A local average in the hard-core lattice gas on the stacked square–octagon lattice

The infinite stacked square–octagon lattice has sites A, B, C and D in each cell (x,y,z). The bonds are A–A(0,0,1), A–B, A–C, A–D(0,−1,0), B–B(0,0,1), B–C(−1,0,0), B–D, C–C(0,0,1), C–D, D–D(0,0,1) and their translates, where a bare letter means cell 0. Each site holds n = 0 or 1 particles. The Boltzmann weight has a factor (1 − nᵢnⱼ) for each bond and (2/3)^nᵢ for each site. Bound ⟨nᵢ⟩ on site A, averaged over the lattice's symmetries, in any periodic Gibbs state.

Bounds are rounded outwards (lower ones down, upper ones up), and the gaps between them come from the printed numbers.

Averaging over lattice symmetries keeps a state Gibbs. In a Gibbs state any finite set of free sites has Boltzmann probabilities given its boundary (the Dobrushin–Lanford–Ruelle equations), but the boundary's distribution is unknown. So any quantity's average lies between its least and greatest conditional mean, and terms that average to zero by symmetry may be added to it first. The tables give these conditional means, with one boundary state for each distinct row of means, and in each ⟨X⟩ is the wanted average. Boundary states that break an exclusion, or leave the free sites no allowed state, cannot occur and are left out.

Let site 0 = A be free, with the boundary 1 = A(0,0,1), 2 = A(0,0,−1), 3 = B, 4 = C, 5 = D(0,−1,0). Take X = n₀ and Y = (n₁ + n₂ + n₃ + n₄ + n₅)/5. By symmetry ⟨X⟩ = ⟨Y⟩.
boundary | odds 0:1 | X | Y | X − (2/3)(X − Y) | X − (2/7)(X − Y)
00000 | 3:2 | 2/5 | 0 | 2/15 | 2/7
00001 | 1:0 | 0 | 1/5 | 2/15 | 0.057
00011 | 1:0 | 0 | 2/5 | 0.267 | 0.114
00111 | 1:0 | 0 | 3/5 | 0.400 | 0.171
01111 | 1:0 | 0 | 4/5 | 0.533 | 0.229
11111 | 1:0 | 0 | 1 | 0.667 | 2/7
X − (2/3)(X − Y) is least at 00000 and 00001, so ⟨X⟩ ≥ 2/15. X − (2/7)(X − Y) is greatest at 00000 and 11111, so ⟨X⟩ ≤ 2/7.

Let sites 0 = A and 1 = A(0,0,1) be free, with the boundary 2 = A(0,0,−1), 3 = B, 4 = C, 5 = D(0,−1,0), 6 = A(0,0,2), 7 = B(0,0,1), 8 = C(0,0,1), 9 = D(0,−1,1). Take X = (n₀ + n₁)/2, Y = (n₂ + n₃ + n₄ + n₅ + n₆ + n₇ + n₈ + n₉)/8, V = (n₀n₇ + n₀n₈ + n₁n₃ + n₁n₄)/4 and W = (n₂n₃ + n₂n₄ + n₆n₇ + n₆n₈)/4. By symmetry ⟨X⟩ = ⟨Y⟩ and ⟨V⟩ = ⟨W⟩.
boundary | odds 00:01:10 | X | Y | V | W | X − (8/15)(X − Y) + (4/15)(V − W) | X − (1/6)(X − Y) + (1/22)(V − W)
00000000 | 3:2:2 | 2/7 | 0 | 0 | 0 | 2/15 | 0.238
00000001 | 3:0:2 | 1/5 | 1/8 | 0 | 0 | 0.160 | 0.188
00000010 | 3:0:2 | 1/5 | 1/8 | 1/10 | 0 | 0.187 | 0.192
00000011 | 3:0:2 | 1/5 | 1/4 | 1/10 | 0 | 0.253 | 0.213
00000110 | 3:0:2 | 1/5 | 1/4 | 1/5 | 0 | 0.280 | 0.217
00000111 | 3:0:2 | 1/5 | 3/8 | 1/5 | 0 | 0.347 | 629/2640
00001001 | 3:0:2 | 1/5 | 1/4 | 0 | 0 | 0.227 | 0.208
00001010 | 3:0:2 | 1/5 | 1/4 | 1/10 | 1/4 | 0.187 | 0.202
00001011 | 3:0:2 | 1/5 | 3/8 | 1/10 | 1/4 | 0.253 | 0.222
00001110 | 3:0:2 | 1/5 | 3/8 | 1/5 | 1/2 | 0.213 | 0.216
00001111 | 3:0:2 | 1/5 | 1/2 | 1/5 | 1/2 | 0.280 | 0.236
00010010 | 1:0:0 | 0 | 1/4 | 0 | 0 | 2/15 | 0.042
00010110 | 1:0:0 | 0 | 3/8 | 0 | 0 | 0.200 | 0.063
00011010 | 1:0:0 | 0 | 3/8 | 0 | 1/4 | 2/15 | 0.051
00011110 | 1:0:0 | 0 | 1/2 | 0 | 1/2 | 2/15 | 0.061
00101101 | 1:0:0 | 0 | 1/2 | 0 | 1/4 | 0.200 | 0.072
01101001 | 1:0:0 | 0 | 1/2 | 0 | 0 | 0.267 | 0.083
10001111 | 1:0:0 | 0 | 5/8 | 0 | 1/2 | 0.200 | 0.081
X − (8/15)(X − Y) + (4/15)(V − W) is least at 00000000, 00010010 and two other rows, so ⟨X⟩ ≥ 2/15. X − (1/6)(X − Y) + (1/22)(V − W) is greatest at 00000111, so ⟨X⟩ ≤ 629/2640.

Using every such identity gives a linear program for the boundary states' probabilities. Each row below adds one set of free sites, which replaces any that it contains. Gaps are relative to |⟨nᵢ⟩|, which is 0.179 at the Monte Carlo estimate.
region added | unknowns | ⟨nᵢ⟩ ≥ | ⟨nᵢ⟩ ≤ | gap | time
each single site | 18 | 0.133 | 0.286 | 85% | <0.01 s
D(0,−1,0), A | 34 | 0.133 | 0.244 | 62% | <0.01 s
A, A(0,0,1) | 72 | 0.133 | 0.214 | 45% | 0.02 s
A, B | 110 | 0.133 | 0.209 | 42% | 0.04 s
A, B, C | 220 | 0.140 | 0.209 | 39% | 0.07 s
D(0,−1,0), A, A(0,0,1) | 400 | 0.156 | 0.209 | 30% | 0.2 s
A, B, C, A(0,0,1) | 804 | 0.164 | 0.209 | 25% | 0.9 s
A, A(0,0,1), B(0,0,1), C(0,0,1), A(0,0,2) | 1,044 | 0.166 | 0.209 | 24% | 1 s

In row 6, the range is [0.000, 0.401] from one region and its own symmetries alone, [0.138, 0.225] with identities between single sites and [0.154, 0.211] with those between pairs. The largest shifts, in total variation, that each neighbour alone can cause in a site's distribution sum to as much as 5×2/5 = 2.00, so Dobrushin's criterion does not apply. With the weight (2/3)^(nᵢ) changed to w^(nᵢ), row 6 gives [0.122, 0.142] at w = 1/3, [0.143, 0.179] at w = 1/2, [0.165, 0.229] at w = 4/5 and [0.168, 0.239] at w = 7/8.